A band-filling lower bound for the infinite-U Hubbard model on the tetragonal lattice at n = 4/5

Spin-½ electrons move on an infinite three-dimensional lattice, and the operators c are projected so that no site is doubly occupied. The bond vectors, in the lattice basis, are of two types:
  α (in the layers): (1,0,0), (0,1,0), with t = 1
  β (between layers): (0,0,1), with t = 0.5
Each site has six bonds.

  H = −Σ_bonds t T_ij,

with T_ij = Σ_σ (c†_iσ c_jσ + h.c.) and n_i = n_i↑ + n_i↓. There are n = 4/5 electrons per site, and e is the ground-state energy per site. How well does Pauli's principle for the projected operators bound e?

Bounds are rounded outwards (lower ones down, upper ones up), and a tiny safety margin can shift even round values. Gaps and percentages come from the printed numbers.

All sites are equivalent, so a ground state averaged over lattice symmetries and spin rotations has ⟨n_iσ⟩ = 2/5. The projected operators obey {c_iσ, c†_jσ} = δ_ij (1 − n_i,−σ), so a level ε of the hopping matrix holds at most 3/5 of an electron of each spin. For any μ,
  e ≥ 0.8μ + 2 avg f(ε), with f = min(0, τ) and τ = (3/5)(ε − μ),
where avg is the mean over the levels.

The band is ε = −2 cos k₁ − 2 cos k₂ − cos k₃. Let w sum the products of t over the walks of j steps from the origin to each site. By j:
    1: 1 on (−1,0,0), (0,−1,0), (0,1,0), (1,0,0); 0.5 on (0,0,−1), (0,0,1). Σw² = 4.5.
    2: 4.5 on (0,0,0); 2 on (−1,−1,0), (−1,1,0), (1,−1,0), (1,1,0); 1 on (−2,0,0), (−1,0,−1), (−1,0,1), (0,−2,0), (0,−1,−1), (0,−1,1), (0,1,−1), (0,1,1), (0,2,0), (1,0,−1), (1,0,1), (2,0,0); 0.25 on (0,0,−2), (0,0,2). Σw² = 48.375.
    3: 10.5 on 4 sites; 6.375 on (0,0,−1), (0,0,1); 3 on 16 sites; 1.5 on 8 sites; 1 on 4 sites; 0.75 on 8 sites; 0.125 on (0,0,−3), (0,0,3). Σw² = 692.8125.
    4: 48.375 on (0,0,0); 30 on 4 sites; 19.5 on 8 sites; 19 on 4 sites; 6.25 on (0,0,−2), (0,0,2); 6 on 20 sites; 4 on 8 sites; 3 on 8 sites; 2 on 8 sites; 1.5 on 8 sites; 1 on 4 sites; 0.5 on 8 sites; 0.0625 on (0,0,−4), (0,0,4). Σw² ≈ 11480.
The moment M_j = avg ε^j is (−1)^j w at the start, and M_2j = Σw². So M_2 = 4.5, M_4 = 48.375, M_6 = 692.8125 and M_8 ≈ 11480, and odd ones vanish. Numbers marked ≈ are rounded from exact fractions, which the later steps use.

A site's |t| add up to 5, so x = ε/5 lies in [−1, 1], and any polynomial p(x) ≤ f there gives a bound. It suffices that p ≤ 0 and p ≤ τ, which exact root isolation confirms. The mean of x^j is M_j/5^j.
  μ = 0.8: τ = 0.6ε − 0.48, p = −1.655x² + 2.03x − 0.623, and 0.64 + 2(−0.623 − 1.655 × 0.18) gives e ≥ −1.2018.
  μ = 1.5: τ = 0.6ε − 0.9, p = −0.606x⁴ − 1.367x³ − 1.001x² + 2.741x − 0.922, and 1.2 + 2(−0.922 − 1.001 × 0.18 − 0.606 × 0.0774) gives e ≥ −1.0982.
  μ = 0.9: τ = 0.6ε − 0.54, p = −1.596x⁶ + 1.7x⁵ + 2.526x⁴ − 2.154x³ − 2.42x² + 2.512x − 0.569, and 0.72 + 2(−0.569 − 2.42 × 0.18 + 2.526 × 0.0774 − 1.596 × 0.04434) gives e ≥ −1.0398.
For the last, with each entry rounded from its exact value:
ε | τ | f | p
−5 | −3.540 | −3.540 | −4.117
−3.75 | −2.790 | −2.790 | −2.794
−2.5 | −2.040 | −2.040 | −2.081
−1.25 | −1.290 | −1.290 | −1.307
0 | −0.540 | −0.540 | −0.569
1.25 | 0.210 | 0 | −0.115
2.5 | 0.960 | 0 | −0.001
3.75 | 1.710 | 0 | −0.036
5 | 2.460 | 0 | −0.001

Upper bounds come from trial states. Uncorrelated sites, filled at random, have energy 0. A Fermi sea with one fixed spin direction on each site (a net spin of 0.40 per site) gives e ≤ −0.6013. Separate rods holding 5/9 of the bonds, in matrix-product states of bond dimension 50, give e ≤ −0.5142. A gap is the distance from a lower bound to −0.6013, relative to the energy 0.6013 gained over the uncorrelated sites.

Higher degrees use longer walks:
highest degree allowed | μ | lower bound | gap | seconds
2 | 0.8 | −1.2018 | 99.9% | 0.1
4 | 1.5 | −1.0982 | 83% | 0.1
6 | 0.9 | −1.0398 | 73% | 0.1
8 | 1.11 | −0.9980 | 66% | 0.2
12 | 1 | −0.9741 | 62% | 0.2
16 | 0.95 | −0.9647 | 60% | 0.3
24 | 0.98 | −0.9561 | 59% | 0.6

Without the projection, the degree-24 bound on the free band is −1.6944, a gap of 182%. The table's last row closes 68% of that.

Anderson's bound instead spreads one cell of H − μN over equivalent terms of an operator h on the sites 011 101 110 111 121 211, numbered from 1, and takes its lowest level over all particle numbers. Sites are named by position, so 100 is the site at (1,0,0). The best weights, at μ = 2.23, round to
  h = −2(T_14 + T_24 + T_45 + T_46)/4 − 0.5 T_34 − 0.35(n_1 + n_2 + n_5 + n_6)/4 − 0.09 n_3 − 1.79 n_4.
With 0, 1, 2, … electrons the lowest levels are about 0.00, −2.34, −2.678, −2.689, −2.695, −2.696, −2.23. The proved minimum gives e ≥ −2.6961 + 2.23 × 0.8 = −0.9121. A separate certificate, not shown, has less rounded coefficients, and its own minimum over all particle numbers gives −0.9118.
Below, n varies, and new upper bounds are from mean-field states.
n | no projection | degree 24 | cluster | upper bound
1/8 | −0.4997 | −0.4945 | −0.6251 | −0.4321
1/4 | −0.8725 | −0.8438 | −1.0984 | −0.6869
1/2 | −1.3877 | −1.1951 | −1.3229 | −0.8663
3/4 | −1.6627 | −1.0590 | −1.0148 | −0.6869
4/5 | −1.6944 | −0.9561 | −0.9118 | −0.6013
7/8 | −1.7299 | −0.7294 | −0.6251 | −0.4321
The cluster beats the degree-24 bound at n = 3/4, 4/5 and 7/8.

Result: −0.9118 ≤ e ≤ −0.6013, a gap of 52%. The lower bound comes from the separate certificate for the cluster.